BH₃⁷⁺ as a chain of two pairs: a lower bound from the local energy, built term by term

An electron moves around these fixed nuclei, with positions (x, y, z) in bohr:
  1: charge 5 at (0, 0, −0.02)
  2: charge 1 at (0, 0, 0.34)
  3: charge 1 at (0, 0, 0.88)
  4: charge 1 at (0, 0, 1.24)
E is the ground-state energy. In atomic units, without the constant repulsion between the nuclei, H = −∇²/2 + V, where V is the sum over the nuclei of −(charge)/(distance from the nucleus). Write Δ for ∇².
A variational calculation with many Gaussians gives E ≈ −17.135 (computed). The task is to prove a lower bound without a basis set.

Terms that are alike share a coefficient, and are written as sums:
  Σ is over all the nuclei
  Σ_A is over nucleus 1
  Σ_B is over nucleus 2
  Σ_C is over nucleus 3
  Σ_D is over nucleus 4
  Σ_K is over the pair (1, 2), 0.36 apart
  Σ_M is over the pair (2, 3), 0.54 apart
Inside a sum, a is the electron's distance from the first nucleus and b from the second. So |∇a| = 1 and Δa = 2/a, and c = ∇a·∇b is the cosine of the angle between the directions to the two nuclei. Also r² = x² + y² + z².

The local energy of φ = exp(−S) is
  W = Hφ/φ = V + ΔS/2 − |∇S|²/2.
For any state ψ, integration by parts gives ⟨ψ|H − W|ψ⟩ = ∫|∇ψ − ψ∇φ/φ|²/2 ≥ 0, so E ≥ inf W (Barta's inequality). Here S must be finite inside the region. It may have cusps, but no kink across a surface, which would add a delta function to W. W is concave in the coefficients of S, so optimizing them is a convex problem with one constraint for each configuration, and only a few constraints are active. Adding a multiple of f to S changes W at the rate Δf/2 − ∇S·∇f. It can raise the best bound by at most its coefficient times the sum of these rates, weighted by the active constraints' Lagrange multipliers. Limits are for ε → 0⁺. Where W diverges, the constraint is that its leading coefficient is not negative, and the rates are those of that coefficient. The rates use the printed coefficients. Multipliers and optimized values are only computed. The multipliers add up to 1, apart from those where W diverges, and negligible ones are left out. “Proved” means that W ≥ the bound was verified for all configurations by interval arithmetic on boxes, with 1/r as a coordinate far away, and with each pole bounded through its coefficient. Proved bounds are rounded down, and the gaps and their percentages come from the bounds and E as printed.

Start with S = α Σ_A(a) + β Σ_B(a) + γ Σ_C(a) + δ Σ_D(a), a product of orbitals on all the nuclei. W's poles at the nuclei must not be negative, so α ≥ 5, β ≥ 1, γ ≥ 1 and δ ≥ 1. But far away all the ∇a are parallel, so |∇S|² tends to at least 64, and the best bound is only −32. S needs each cusp only near its own nucleus.

Each new term comes from a scan of simple ones, with additive constants sized from the variational calculation. Every candidate in turn is added, with all the coefficients roughly optimized, and one is picked by how close its bound comes to the computed E, with a penalty for a long formula. The other candidates shown are sampled afterwards, favouring those that gain, but leaving out any that beat it or nearly tie. Pairs of the candidates shown are tried too, though some may be skipped. A pair is kept only if it looks clearly better than those tried that include the term picked and have no tiny coefficient. The search also tries dropping a term that it added earlier, or changing any additive constant in it. These tries are reported only when they are adopted.

Round 1. About 310 candidates are tried for a term ηf, including these:
  f = ln(Σ_A(exp(−6a)) + Σ_B(exp(−6a)) + Σ_C(exp(−6a)) + 0.7 Σ_D(exp(−6a))).
  f = Σ_D(ln(0.2 + a²)), Δf = Σ_D(6/(0.2 + a²) − 4a²/(0.2 + a²)²).
  f = ln(5 Σ_A(exp(−4a)) + Σ_B(exp(−4a)) + Σ_C(exp(−4a)) + Σ_D(exp(−4a))).
  f = ln(Σ(exp(−6a))), for which, with m for the sum, ∇m = Σ((−6 exp(−6a))∇a), Δm = Σ((36 − 12/a) exp(−6a)) and Δf = Δm/m − |∇m|²/m².
With all the coefficients optimized again:
  f | best η | bound
  ln(Σ_A(exp(−6a)) + Σ_B(exp(−6a)) + Σ_C(exp(−6a)) + 0.7 Σ_D(exp(−6a))) | −0.20 | −17.67
  Σ_D(ln(0.2 + a²)) | no gain (meaning under about 1% of what is left to gain)
  ln(5 Σ_A(exp(−4a)) + Σ_B(exp(−4a)) + Σ_C(exp(−4a)) + Σ_D(exp(−4a))) | −0.55 | −17.43
  ln(Σ(exp(−6a))) | −0.20 | −17.68
Keep ln(5 Σ_A(exp(−4a)) + Σ_B(exp(−4a)) + Σ_C(exp(−4a)) + Σ_D(exp(−4a))), so that S = α Σ_A(a) + β Σ_B(a) + γ Σ_C(a) + δ Σ_D(a) + η ln(5 Σ_A(exp(−4a)) + Σ_B(exp(−4a)) + Σ_C(exp(−4a)) + Σ_D(exp(−4a))).
With η = −0.56, δ = −0.6, γ = 0.83, β = 0.043 and α = 2.94, E ≥ −17.44 is proved, which leaves a gap of 0.31 to the computed E.

Round 2. About 300 candidates are tried for a term ζf, including these:
  f = Σ_C(a²/(1 + a)), Δf = Σ_C(6/(1 + a) − 6a/(1 + a)² + 2a²/(1 + a)³).
  f = z/(0.05 + r²)², Δf = 24r²z/(0.05 + r²)⁴ − 20z/(0.05 + r²)³.
  f = Σ_K(b/(0.1 + a)), Δf = Σ_K(2/(b(0.1 + a)) − 2b/(a(0.1 + a)²) − 2c/(0.1 + a)² + 2b/(0.1 + a)³).
  f = Σ_D(1/(0.2 + a²)), Δf = Σ_D(8a²/(0.2 + a²)³ − 6/(0.2 + a²)²).
  f = Σ_K(b/(1 + a)), Δf = Σ_K(2/(b(1 + a)) − 2b/(a(1 + a)²) − 2c/(1 + a)² + 2b/(1 + a)³).
With all the coefficients optimized again:
  f | best ζ | bound
  Σ_C(a²/(1 + a)) | 1.6 | −17.384
  z/(0.05 + r²)² | 0.00017 | −17.308
  Σ_K(b/(0.1 + a)) | no gain
  Σ_D(1/(0.2 + a²)) | no gain
  Σ_K(b/(1 + a)) | −0.50 | −17.243
Keep Σ_K(b/(1 + a)), so that S = α Σ_A(a) + β Σ_B(a) + γ Σ_C(a) + δ Σ_D(a) + η ln(5 Σ_A(exp(−4a)) + Σ_B(exp(−4a)) + Σ_C(exp(−4a)) + Σ_D(exp(−4a))) + ζ Σ_K(b/(1 + a)).
With ζ = −0.5, η = −0.45, δ = −0.06, γ = 0.15, β = 0.656 and α = 3.15, E ≥ −17.247 is proved, which leaves a gap of 0.11.
At the optimum, the active constraints are:
  (1) (0, 0, −0.17), 0.15 from nucleus 1: multiplier 0.38
  (2) (0.45, 0, 0.35), 0.45 from nucleus 2: multiplier 0.3
  (3) (0.07, 0, 0.11), 0.15 from nucleus 1: multiplier 0.28
  (4) (0, 0, 0.48), 0.14 from nucleus 2: multiplier 0.04

Round 3. About 300 candidates are tried for a term κf, including these:
  f = ln(Σ(1/(0.1 + a²))), for which, with m for the sum, ∇m = Σ((−2a/(0.1 + a²)²)∇a), Δm = Σ(8a²/(0.1 + a²)³ − 6/(0.1 + a²)²) and Δf = Δm/m − |∇m|²/m².
  f = Σ_K((a − b)²/(a + b)²), Δf = Σ_K(4(a − b)/(a(a + b)²) − 4(a − b)/(b(a + b)²) + 4(1 − c)/(a + b)² − 4(a − b)²/(a(a + b)³) − 4(a − b)²/(b(a + b)³) + 12(1 + c)(a − b)²/(a + b)⁴).
  f = ln(Σ(1/(0.03 + a²))), for which, with m for the sum, ∇m = Σ((−2a/(0.03 + a²)²)∇a), Δm = Σ(8a²/(0.03 + a²)³ − 6/(0.03 + a²)²) and Δf = Δm/m − |∇m|²/m².
  f = ln(Σ_A(exp(−6a)) + Σ_B(exp(−6a)) + 30 Σ_C(exp(−6a)) + Σ_D(exp(−6a))).
With all the coefficients optimized again:
  f | rates at (1), (2), (3), (4) | weighted sum | best κ | bound
  ln(Σ(1/(0.1 + a²))) | −2.0, 6.8, −12, −7.2 | −2.4 | −0.020 | −17.206
  Σ_K((a − b)²/(a + b)²) | 2.5, 0.46, 26, 0.31 | 8.4 | 0.0040 | −17.215
  ln(Σ(1/(0.03 + a²))) | −4.4, 10, −10, −8.4 | −1.8 | −0.0056 | −17.236
  ln(Σ_A(exp(−6a)) + Σ_B(exp(−6a)) + 30 Σ_C(exp(−6a)) + Σ_D(exp(−6a))) | −0.95, 2.6, −9.8, −29 | −3.5 | −0.0068 | −17.232
Keep ln(Σ(1/(0.1 + a²))), so that S = α Σ_A(a) + β Σ_B(a) + γ Σ_C(a) + δ Σ_D(a) + η ln(5 Σ_A(exp(−4a)) + Σ_B(exp(−4a)) + Σ_C(exp(−4a)) + Σ_D(exp(−4a))) + ζ Σ_K(b/(1 + a)) + κ ln(Σ(1/(0.1 + a²))).
With κ = −0.02, ζ = −0.48, η = −0.44, δ = −0.05, γ = 0.146, β = 0.6137 and α = 3.161, E ≥ −17.209 is proved, which leaves a gap of 0.074.
At the optimum, the active constraints are:
  (1) (0, 0, −0.27), 0.25 from nucleus 1: multiplier 0.32
  (2) (0.42, 0, 0.31), 0.42 from nucleus 2: multiplier 0.31
  (3) (0.09, 0, 0.12), 0.17 from nucleus 1: multiplier 0.29
  (4) (0, 0, −0.06), 0.040 from nucleus 1: multiplier 0.05
  (5) (0, 0, 0.45), 0.11 from nucleus 2: multiplier 0.03

Round 4. About 290 candidates are tried for a term νf, including these:
  f = z²/(0.2 + r²), Δf = 2/(0.2 + r²) − 14z²/(0.2 + r²)² + 8r²z²/(0.2 + r²)³.
  f = z²/(0.2 + r²)², Δf = 2/(0.2 + r²)² − 28z²/(0.2 + r²)³ + 24r²z²/(0.2 + r²)⁴.
  f = Σ_D(1/(0.2 + a²)).
  f = Σ_B(1/(0.2 + a²)), Δf = Σ_B(8a²/(0.2 + a²)³ − 6/(0.2 + a²)²).
  f = Σ_D(ln(1 + a)), Δf = Σ_D(2/(a(1 + a)) − 1/(1 + a)²).
  f = Σ_K((a − b)²/(a + b)²).
With all the coefficients optimized again:
  f | rates at (1), (2), (3), (4), (5) | weighted sum | best ν | bound
  z²/(0.2 + r²) | −10, −0.94, −0.77, 1.2, −8.9 | −3.9 | −0.0061 | −17.188
  z²/(0.2 + r²)² | −44, 0.62, −9.8, 3.2, −18 | −17 | −0.0013 | −17.191
  Σ_D(1/(0.2 + a²)) | 2.8, −0.40, −3.2, 4.1, −11 | −0.28 | −0.012 | −17.204
  Σ_B(1/(0.2 + a²)) | 19, 17, −48, 24, −39 | −2.5 | −0.0025 | −17.202
  Σ_D(ln(1 + a)) | −2.0, 0.60, 1.8, −2.1, 3.2 | 0.059 | 0.21 | −17.199
  Σ_K((a − b)²/(a + b)²) | 2.7, 0.55, 23, −93, −3.6 | 2.9 | 0.00083 | −17.205
Keep z²/(0.2 + r²), so that S = α Σ_A(a) + β Σ_B(a) + γ Σ_C(a) + δ Σ_D(a) + η ln(5 Σ_A(exp(−4a)) + Σ_B(exp(−4a)) + Σ_C(exp(−4a)) + Σ_D(exp(−4a))) + ζ Σ_K(b/(1 + a)) + κ ln(Σ(1/(0.1 + a²))) + νz²/(0.2 + r²).
With ν = −0.006, κ = −0.02, ζ = −0.52, η = −0.425, δ = −0.03, γ = 0.133, β = 0.652 and α = 3.2052, E ≥ −17.19 is proved, which leaves a gap of 0.055.
At the optimum, the active constraints with the largest multipliers are:
  (1) (0.21, 0, 0.02), 0.21 from nucleus 1: multiplier 0.39
  (2) (0.09, 0, −0.27), 0.27 from nucleus 1: multiplier 0.21
  (3) (0.49, 0, 0.3), 0.49 from nucleus 2: multiplier 0.15
  (4) (0.118, 0, 0.064), 0.14 from nucleus 1: multiplier 0.14

Round 5. About 280 candidates are tried for a term τf, including these:
  f = Σ_B(ln(0.05 + a²)), Δf = Σ_B(6/(0.05 + a²) − 4a²/(0.05 + a²)²).
  f = 1/(0.2 + r²), Δf = 8r²/(0.2 + r²)³ − 6/(0.2 + r²)².
  f = ln(Σ_A(exp(−6a)) + 0.5 Σ_B(exp(−6a)) + Σ_C(exp(−6a)) + Σ_D(exp(−6a))).
  f = ln(30 Σ_A(exp(−4a)) + Σ_B(exp(−4a)) + Σ_C(exp(−4a)) + Σ_D(exp(−4a))).
  f = Σ_B(ln(0.3 + a)), Δf = Σ_B(2/(a(0.3 + a)) − 1/(0.3 + a)²).
  f = ln(Σ(1/(0.5 + a)²)), for which, with m for the sum, ∇m = Σ((−2/(0.5 + a)³)∇a), Δm = Σ(6/(0.5 + a)⁴ − 4/(a(0.5 + a)³)) and Δf = Δm/m − |∇m|²/m².
With all the coefficients optimized again:
  f | best τ | bound
  Σ_B(ln(0.05 + a²)) | −0.0021 | −17.187
  1/(0.2 + r²) | −0.0028 | −17.186
  ln(Σ_A(exp(−6a)) + 0.5 Σ_B(exp(−6a)) + Σ_C(exp(−6a)) + Σ_D(exp(−6a))) | 0.035 | −17.174
  ln(30 Σ_A(exp(−4a)) + Σ_B(exp(−4a)) + Σ_C(exp(−4a)) + Σ_D(exp(−4a))) | −0.40 | −17.177
  Σ_B(ln(0.3 + a)) | −0.017 | −17.186
  ln(Σ(1/(0.5 + a)²)) | 0.013 | −17.184
Keep ln(Σ_A(exp(−6a)) + 0.5 Σ_B(exp(−6a)) + Σ_C(exp(−6a)) + Σ_D(exp(−6a))), so that S = α Σ_A(a) + β Σ_B(a) + γ Σ_C(a) + δ Σ_D(a) + η ln(5 Σ_A(exp(−4a)) + Σ_B(exp(−4a)) + Σ_C(exp(−4a)) + Σ_D(exp(−4a))) + ζ Σ_K(b/(1 + a)) + κ ln(Σ(1/(0.1 + a²))) + νz²/(0.2 + r²) + τ ln(Σ_A(exp(−6a)) + 0.5 Σ_B(exp(−6a)) + Σ_C(exp(−6a)) + Σ_D(exp(−6a))).
With τ = 0.034, ν = −0.0063, κ = −0.021, ζ = −0.52, η = −0.516, δ = 0.054, γ = 0.0365, β = 0.6506 and α = 3.054, E ≥ −17.177 is proved, which leaves a gap of 0.042.
At the optimum, the active constraints with the largest multipliers are:
  (1) (0.207, 0, −0.155), 0.25 from nucleus 1: multiplier 0.388
  (2) (0.34, 0, 0.3), 0.34 from nucleus 2: multiplier 0.24
  (3) (0.08, 0, 0.02), 0.089 from nucleus 1: multiplier 0.18
  (4) (0.2, 0, 0.01), 0.20 from nucleus 1: multiplier 0.14

Round 6. About 260 candidates are tried for a term ξf, including these:
  f = ln(0.03 Σ_A(exp(−6a)) + Σ_B(exp(−6a)) + Σ_C(exp(−6a)) + Σ_D(exp(−6a))).
  f = Σ_M((a − b)³), Δf = Σ_M(−6a²/b + 30a + 6b²/a − 30b − 12ac + 12bc).
  f = Σ_M(1/(a + b)), Δf = Σ_M(−2/(a(a + b)²) − 2/(b(a + b)²) + 4(1 + c)/(a + b)³).
  f = Σ_K(b/(0.3 + a)), Δf = Σ_K(2/(b(0.3 + a)) − 2b/(a(0.3 + a)²) − 2c/(0.3 + a)² + 2b/(0.3 + a)³).
  f = z/(0.05 + r²)².
With all the coefficients optimized again:
  f | best ξ | bound
  ln(0.03 Σ_A(exp(−6a)) + Σ_B(exp(−6a)) + Σ_C(exp(−6a)) + Σ_D(exp(−6a))) | 0.019 | −17.163
  Σ_M((a − b)³) | no gain
  Σ_M(1/(a + b)) | no gain
  Σ_K(b/(0.3 + a)) | 0.011 | −17.167
  z/(0.05 + r²)² | −0.000022 | −17.172
Keep ln(0.03 Σ_A(exp(−6a)) + Σ_B(exp(−6a)) + Σ_C(exp(−6a)) + Σ_D(exp(−6a))), so that S = α Σ_A(a) + β Σ_B(a) + γ Σ_C(a) + δ Σ_D(a) + η ln(5 Σ_A(exp(−4a)) + Σ_B(exp(−4a)) + Σ_C(exp(−4a)) + Σ_D(exp(−4a))) + ζ Σ_K(b/(1 + a)) + κ ln(Σ(1/(0.1 + a²))) + νz²/(0.2 + r²) + τ ln(Σ_A(exp(−6a)) + 0.5 Σ_B(exp(−6a)) + Σ_C(exp(−6a)) + Σ_D(exp(−6a))) + ξ ln(0.03 Σ_A(exp(−6a)) + Σ_B(exp(−6a)) + Σ_C(exp(−6a)) + Σ_D(exp(−6a))).
With ξ = 0.019, τ = 0.04, ν = −0.015, κ = −0.017, ζ = −0.6, η = −0.522, δ = 0.167, γ = −0.0928, β = 0.8472 and α = 3.0583, E ≥ −17.164 is proved, which leaves a gap of 0.029.

In all, S = 3.0583 Σ_A(a) + 0.8472 Σ_B(a) − 0.0928 Σ_C(a) + 0.167 Σ_D(a) − 0.522 ln(5 Σ_A(exp(−4a)) + Σ_B(exp(−4a)) + Σ_C(exp(−4a)) + Σ_D(exp(−4a))) − 0.6 Σ_K(b/(1 + a)) − 0.017 ln(Σ(1/(0.1 + a²))) − 0.015z²/(0.2 + r²) + 0.04 ln(Σ_A(exp(−6a)) + 0.5 Σ_B(exp(−6a)) + Σ_C(exp(−6a)) + Σ_D(exp(−6a))) + 0.019 ln(0.03 Σ_A(exp(−6a)) + Σ_B(exp(−6a)) + Σ_C(exp(−6a)) + Σ_D(exp(−6a)))
gives E ≥ −17.164. The gap is 0.17% of the binding energy, −E.